Ground-state bootstrap of a ring of quartic oscillators

On the whole of ℝ⁴, with ħ = 1, H = 0.5p_x² + 0.5p_y² + 0.5p_z² + 0.25p_w² + V and
  V = (x² + y² + z² + w²) + 0.1(x⁴ + y⁴ + z⁴ + w⁴) + 0.25[(x − w)⁴ + (x − y)⁴ + (y − z)⁴ + (z − w)⁴].
Bound the ground energy E₀ on both sides.

Bounds, including derived ones, are rounded outwards (lower ones down, upper ones up). Widths, growth factors and percentages come from the printed numbers, and keep two significant digits.

Expanded, V = 0.6x⁴ − x³y − x³w + 1.5x²y² + 1.5x²w² − xy³ − xw³ + 0.6y⁴ − y³z + 1.5y²z² − yz³ + 0.6z⁴ − z³w + 1.5z²w² − zw³ + 0.6w⁴ + x² + y² + z² + w². The ground state is invariant under (x, y, z, w) → (−x, −y, −z, −w) and (x, z) → (z, x). The partial derivatives of V are
  V_x = 2.4x³ − 3x²y − 3x²w + 3xy² + 3xw² − y³ − w³ + 2x
  V_y = −x³ + 3x²y − 3xy² + 2.4y³ − 3y²z + 3yz² − z³ + 2y
  V_z = −y³ + 3y²z − 3yz² + 2.4z³ − 3z²w + 3zw² − w³ + 2z
  V_w = −x³ + 3x²w − 3xw² − z³ + 3z²w − 3zw² + 2.4w³ + 2w
Stationarity, ⟨[H, O]⟩ = 0, gives
  O = xp_x: ⟨p_x²⟩ = 2.4⟨x⁴⟩ − 3⟨x³y⟩ − 3⟨x³w⟩ + 3⟨x²y²⟩ + 3⟨x²w²⟩ − ⟨xy³⟩ − ⟨xw³⟩ + 2⟨x²⟩
  O = yp_y: ⟨p_y²⟩ = −⟨x³y⟩ + 3⟨x²y²⟩ − 3⟨xy³⟩ + 2.4⟨y⁴⟩ − 3⟨y³z⟩ + 3⟨y²z²⟩ − ⟨yz³⟩ + 2⟨y²⟩
  O = wp_w: ⟨p_w²⟩ = −2⟨x³w⟩ + 6⟨x²w²⟩ − 6⟨xw³⟩ − 2⟨z³w⟩ + 6⟨z²w²⟩ − 6⟨zw³⟩ + 4.8⟨w⁴⟩ + 4⟨w²⟩
  O = xp_y − yp_x: −⟨x⁴⟩ + 0.6⟨x³y⟩ + 3⟨x²yw⟩ − 0.6⟨xy³⟩ − 3⟨xy²z⟩ + 3⟨xyz²⟩ − 3⟨xyw²⟩ − ⟨xz³⟩ + ⟨y⁴⟩ + ⟨yw³⟩ = 0
  O = 0.5xp_w − wp_x: −0.5⟨x⁴⟩ − 0.9⟨x³w⟩ + 3⟨x²yw⟩ + 1.5⟨x²w²⟩ − 3⟨xy²w⟩ − 0.5⟨xz³⟩ + 1.5⟨xz²w⟩ − 1.5⟨xzw²⟩ − 1.8⟨xw³⟩ + ⟨y³w⟩ + ⟨w⁴⟩ − ⟨xw⟩ = 0
  O = yp_z − zp_y: ⟨x³z⟩ − 3⟨x²yz⟩ + 3⟨xy²z⟩ − ⟨y⁴⟩ + 0.6⟨y³z⟩ − 0.6⟨yz³⟩ − 3⟨yz²w⟩ + 3⟨yzw²⟩ − ⟨yw³⟩ + ⟨z⁴⟩ = 0
So E₀ = ⟨ε⟩, with ε = 1.8x⁴ − 3x³y − 3x³w + 4.5x²y² + 4.5x²w² − 3xy³ − 3xw³ + 1.8y⁴ − 3y³z + 4.5y²z² − 3yz³ + 1.8z⁴ − 3z³w + 4.5z²w² − 3zw³ + 1.8w⁴ + 2x² + 2y² + 2z² + 2w².

Every state has ⟨O†O⟩ ≥ 0, and the ground state also has ⟨O†[H, O]⟩ ≥ 0, as O cannot lower its energy. For O = ∂_x + W, with a polynomial W, these are ⟨P⟩ ≥ 0 and ⟨N⟩ ≥ 0, where
  P = xV_x + W² − W_x, N = ½V_xx − 2WV_x + 0.5W_x² + 0.5W_y² + 0.5W_z² + 0.25W_w², and likewise in the other variables, with their own ⟨p²⟩ from above as the first term of P.

From below:
  O = ∂_x + 1.7x − 0.1y − 0.1w: P₁ = 2.4x⁴ − 3x³y − 3x³w + 3x²y² + 3x²w² − xy³ − xw³ + 4.89x² − 0.34xy − 0.34xw + 0.01y² + 0.02yw + 0.01w² − 1.7
  O = ∂_y − 0.1x + 1.7y − 0.1z: P₂ = −x³y + 3x²y² − 3xy³ + 2.4y⁴ − 3y³z + 3y²z² − yz³ + 0.01x² − 0.34xy + 0.02xz + 4.89y² − 0.34yz + 0.01z² − 1.7
  O = ∂_z − 0.1y + 1.7z − 0.1w: P₃ = −y³z + 3y²z² − 3yz³ + 2.4z⁴ − 3z³w + 3z²w² − zw³ + 0.01y² − 0.34yz + 0.02yw + 4.89z² − 0.34zw + 0.01w² − 1.7
  O = ∂_w − 0.1x − 0.1z + 2.3w: P₄ = −2x³w + 6x²w² − 6xw³ − 2z³w + 6z²w² − 6zw³ + 4.8w⁴ + 0.01x² + 0.02xz − 0.46xw + 0.01z² − 0.46zw + 9.29w² − 2.3
  ε − 0.5P₁ − 0.5P₂ − 0.5P₃ − 0.25P₄ = 0.6x⁴ − x³y − x³w + 1.5x²y² + 1.5x²w² − xy³ − xw³ + 0.6y⁴ − y³z + 1.5y²z² − yz³ + 0.6z⁴ − z³w + 1.5z²w² − zw³ + 0.6w⁴ − 0.4525x² + 0.34xy − 0.015xz + 0.285xw − 0.455y² + 0.34yz − 0.02yw − 0.4525z² + 0.285zw − 0.3325w² + 3.125
This is 2.89 plus a sum of squares, whose exact Gram matrix has size 11.
Hence E₀ ≥ 2.89.

From above:
  O = ∂_x + 2.4x − 0.1y − 0.1z − 0.2w: N₅ = −11.52x⁴ + 14.88x³y + 0.48x³z + 15.36x³w − 15x²y² − 0.6x²yz − 1.8x²yw − 0.6x²zw − 15.6x²w² + 5.4xy³ + 0.6xy²z + 1.2xy²w + 0.6xyw² + 0.6xzw² + 6xw³ − 0.2y⁴ − 0.2y³z − 0.4y³w − 0.2yw³ − 0.2zw³ − 0.4w⁴ − 6x² − 2.6xy + 0.4xz − 2.2xw + 1.5y² + 1.5w² + 3.9
  O = ∂_y − 0.1x + 2.5y − 0.1z − 0.1w: N₆ = −0.2x⁴ + 5.6x³y − 0.2x³z − 0.2x³w − 15.6x²y² + 0.6x²yz + 0.6x²yw + 15.48xy³ − 1.2xy²z − 0.6xy²w + 0.6xyz² − 0.2xz³ − 12y⁴ + 15.48y³z + 0.48y³w − 15.6y²z² − 0.6y²zw + 5.6yz³ + 0.6yz²w − 0.2z⁴ − 0.2z³w + 1.5x² − 2.6xy − 6.4y² − 2.6yz + 0.4yw + 1.5z² + 4.1375
  O = ∂_z − 0.1x − 0.1y + 2.4z − 0.2w: N₇ = −0.2xy³ + 0.6xy²z − 0.6xyz² + 0.48xz³ − 0.6xz²w + 0.6xzw² − 0.2xw³ − 0.2y⁴ + 5.4y³z − 0.4y³w − 15y²z² + 1.2y²zw + 14.88yz³ − 1.8yz²w + 0.6yzw² − 0.2yw³ − 11.52z⁴ + 15.36z³w − 15.6z²w² + 6zw³ − 0.4w⁴ + 0.4xz + 1.5y² − 2.6yz − 6z² − 2.2zw + 1.5w² + 3.9
  O = ∂_w − 0.2x − 0.1y − 0.2z + 3.4w: N₈ = −0.4x⁴ − 0.2x³y − 0.4x³z + 8x³w + 0.6x²yw + 1.2x²zw − 21.6x²w² − 0.6xyw² − 0.4xz³ + 1.2xz²w − 2.4xzw² + 21.36xw³ − 0.2yz³ + 0.6yz²w − 0.6yzw² + 0.48yw³ − 0.4z⁴ + 8z³w − 21.6z²w² + 21.36zw³ − 16.32w⁴ + 1.5x² − 2.2xw + 0.4yw + 1.5z² − 2.2zw − 10w² + 3.935
  −ε − 0.25N₅ − 0.22N₆ − 0.25N₇ − 0.17N₈ = 1.192x⁴ − 1.918x³y − 0.008x³z − 2.156x³w + 2.682x²y² + 0.018x²yz + 0.216x²yw − 0.054x²zw + 3.072x²w² − 1.7056xy³ − 0.036xy²z − 0.168xy²w + 0.018xyz² − 0.048xyw² − 0.008xz³ − 0.054xz²w + 0.108xzw² − 2.0812xw³ + 0.94y⁴ − 1.7056y³z + 0.0944y³w + 2.682y²z² − 0.168y²zw − 1.918yz³ + 0.216yz²w − 0.048yzw² + 0.0184yw³ + 1.192z⁴ − 2.156z³w + 3.072z²w² − 2.0812zw³ + 1.1744w⁴ − 1.085x² + 1.222xy − 0.2xz + 0.924xw − 1.342y² + 1.222yz − 0.156yw − 1.085z² + 0.924zw − 1.05w² − 3.5292
This is −4.35 plus a sum of squares, whose exact Gram matrix has size 11.
Hence E₀ ≤ 4.35.

Give weight 1 to x, y, z and w and weight 2 to each momentum. Both conditions, for all O up to a total weight, and stationarity, for products of two such O, form a semidefinite program in the moments. Its least and greatest ⟨H⟩ bound E₀, and its duals are checked exactly. The width between the bounds is relative to the zero-point energy, E₀ − min V ≈ 3.38.

constraints | free moments | lower | upper | width | seconds
⟨V⟩ with position moments only | 29 | 0 | none | — | 0.05
weight 2, without ⟨O†[H, O]⟩ ≥ 0 | 26 | 2.99 | none | — | 0.07
weight 2 (19 operators) | 26 | 2.99 | 4.01 | 0.30 | 0.09
weight 3 (55 operators) | 88 | 3.3799 | 3.405 | 0.0074 | 0.9
weight 4 (140 operators) | 228 | 3.3814894 | 3.38168 | 5.6×10⁻⁵ | 19

Trial states give E₀ ≤ 3.464 (Hartree product) and E₀ ≤ 3.3814959 (15 oscillator states a variable). The bootstrap's upper bound passes the first at weight 3.

With constraints left out at weight 3, each bound's distance from the opposite end of the best interval, [3.3814894, 3.3814959], grows by the factor in brackets:

restriction | lower | upper
momenta appear in no product | 3.3757 (×3.6) | 3.85 (×20)
⟨O†O⟩ only without momenta | 1.91 (×920) | 3.88 (×21)
⟨O†O⟩ only to weight 2 | 2.99 (×250) | 4.01 (×27)
no O of weight 3 acts on x or z | 3.11 (×170) | 3.80 (×18)
no O of weight 3 acts on w | 3.312 (×44) | 3.52 (×5.9)

The same constraints bound other means. The further columns are uncertified.

mean of | certified at weight 3 | a loose optimum at weight 2, without ⟨O†[H, O]⟩ ≥ 0 | Hartree product state
x² | [0.2450, 0.2488] | 0.2851 | 0.23
y² | [0.2430, 0.2470] | 0.28 | 0.23
w² | [0.1785, 0.1812] | 0.21 | 0.17
xy | [0.0346, 0.0368] | 0.024 | 0 within 10⁻⁴
zw | [0.0273, 0.0291] | 0.018 | 0 within 10⁻⁴
yw | [0.0102, 0.0134] | 0.0046 | 0 within 10⁻⁴
x⁴ | [0.1776, 0.1834] | 0.1495 | 0.15
p_x² | [1.052, 1.063] | 0.89 | 1.09

The loose optimum has ⟨x⁴⟩/⟨x²⟩² = 1.84, while the true ratio is in [2.86, 3.06]. The variance of y is at least 0.243, so the dipole sum rule makes its polarizability at least 4 × 0.243² ≥ 0.236. A Gaussian with variances 0.23, 0.22, 0.23 and 0.17 gives E₀ ≤ 3.4715, above the best upper bound by 2.7% of the zero-point energy.